Dicke model of 10 + 2 qubits

Qubits with Pauli matrices X, Y, Z form groups of N = 10 and 2, and Σₛ sums over group s. They couple to an untruncated mode through q = a + a† and yₛ = ΣₛXᵢ/√Nₛ. In units of a's quantum,
H = a†a + 0.25Σ₁Zᵢ + 0.75Σ₂Zᵢ + 0.5qy₁ + 0.25qy₂.
Enclose the ground energy E over all spin sectors, and ⟨q²⟩.

Bounds are rounded outwards (lower ones down, upper ones up), and product states' energies are rounded up. Gaps come from the printed numbers.

With |A|² = A†A, a†a = |a − a†|²/4 + q²/4 − 1/2, so the commuting coordinates x = (q, y₁, y₂) have the potential xᵀKx/4, with K = [1, 1, 0.5; 1, 0, 0; 0.5, 0, 0]. The qubits' splittings are Δ = 0.5, 1.5. If each group were an oscillator (Holstein–Primakoff), the squared frequencies would be the eigenvalues of diag(1, 0.5, 1.5)(K + diag(0, 0.5, 1.5)), so z³ − 3.5z² + 2.1875z + 0.65625 = 0 and z ≈ −0.219, 1.18, 2.53. A negative root means that ⟨X⟩ = 0 is unstable at large N, so there is no estimate. A product state with ⟨X⟩ = 0.901, 0.612, and each mode in its best Gaussian state, gives E ≤ −4.9636. Ritz's method on 1023 permutation-symmetric states about ⟨X⟩ = 0 gives E ≤ −5.0057, a gain of C ≈ 0.0421.

From below, subtract |A|²/4 for one operator A on each mode and each qubit, as if the ground state were a Gaussian in x.
For a: A = (a − a†) + 0.94q + 1.01y₁ + 0.24y₂. Its commutator leaves (0.94 − 1)/2 = −0.03.
For a qubit of group 1: A = −icY + 1.08(X − y₁/√10) + (0.25q + 0.33y₁ − 0.05y₂)/√10. Its own X has the weight 1.08 + (0.33 − 1.08)/10 = 1.005, so c = 0.5/1.005 ≈ 0.49751 makes the commutator supply 0.25Z. In the sum over the group, Σ(X − y/√N)² = N − y² and its cross terms cancel, so the group costs 10(c² + 1.08²)/4 ≤ 3.5348.
For a qubit of group 2: A = −icY + 1.39(X − y₂/√2) + (0.21q − 0.17y₁ + 1.36y₂)/√2. Its own X has the weight 1.39 + (1.36 − 1.39)/2 = 1.375, so c = 1.5/1.375 ≈ 1.0909, and the cost is 2(c² + 1.39²)/4 ≤ 1.5611.
Let W's rows be the linear forms in x that end each A. What is left of K is
K + diag(0, 1.08², 1.39²) − WᵀW = [0.0098, 0.0038, 0.0013; 0.0038, 0.0085, 0.0053; 0.0013, 0.0053, 0.0224].
That is positive semidefinite, with the nonzero pivots 0.0098, 0.0070, 0.019, so E ≥ −0.03 − 3.5348 − 1.5611 = −5.1259.

With more digits, and with parts of W left out:
restriction | lower bound | gap/C | time
no x in the mode's A (adiabatic) | −5.464 | 11 | 10 ms
W diagonal | −6.041 | 25 | 10 ms
no q in the qubits' A | −5.128 | 2.9 | 10 ms
no y in the mode's A | −5.441 | 10 | 10 ms
no restriction | −5.0860 | 1.9 | 10 ms

Re-optimized squares give H + 0.05q² ≥ −4.6365 and H − 0.05q² ≥ −5.8372. Subtracting E ≤ −5.0057 and dividing shows 7.384 ≤ ⟨q²⟩ ≤ 16.63 in the ground state, where a's vacuum has 1.

With one thing changed, and C taken afresh in each row:
change | product state's ⟨X⟩ | its energy | oscillator estimate | E | gap/C
mode–qubit couplings × 0.25 | 0, 0 | −4.0000000 | −4.0125041 | [−4.0124655, −4.0124579] | 6.1e-4
× 0.5 | 0, 0 | −4.00000 | −4.05915 | [−4.05786, −4.05753] | 0.0057
× 0.75 | 0.589, 0.262 | −4.057 | unstable | [−4.222, −4.199] | 0.16
× 1.5 | 0.983, 0.893 | −9.001 | unstable | [−9.070, −9.014] | 4.3
× 2 | 0.995, 0.964 | −15.3030 | unstable | [−15.3454, −15.3078] | 7.8
each N × 4 | 0.901, 0.612 | −19.854 | unstable | [−19.971, −19.893] | 2.0
each N × 20 | 0.901, 0.612 | −99.273 | unstable | [−99.388, −99.311] | 2.0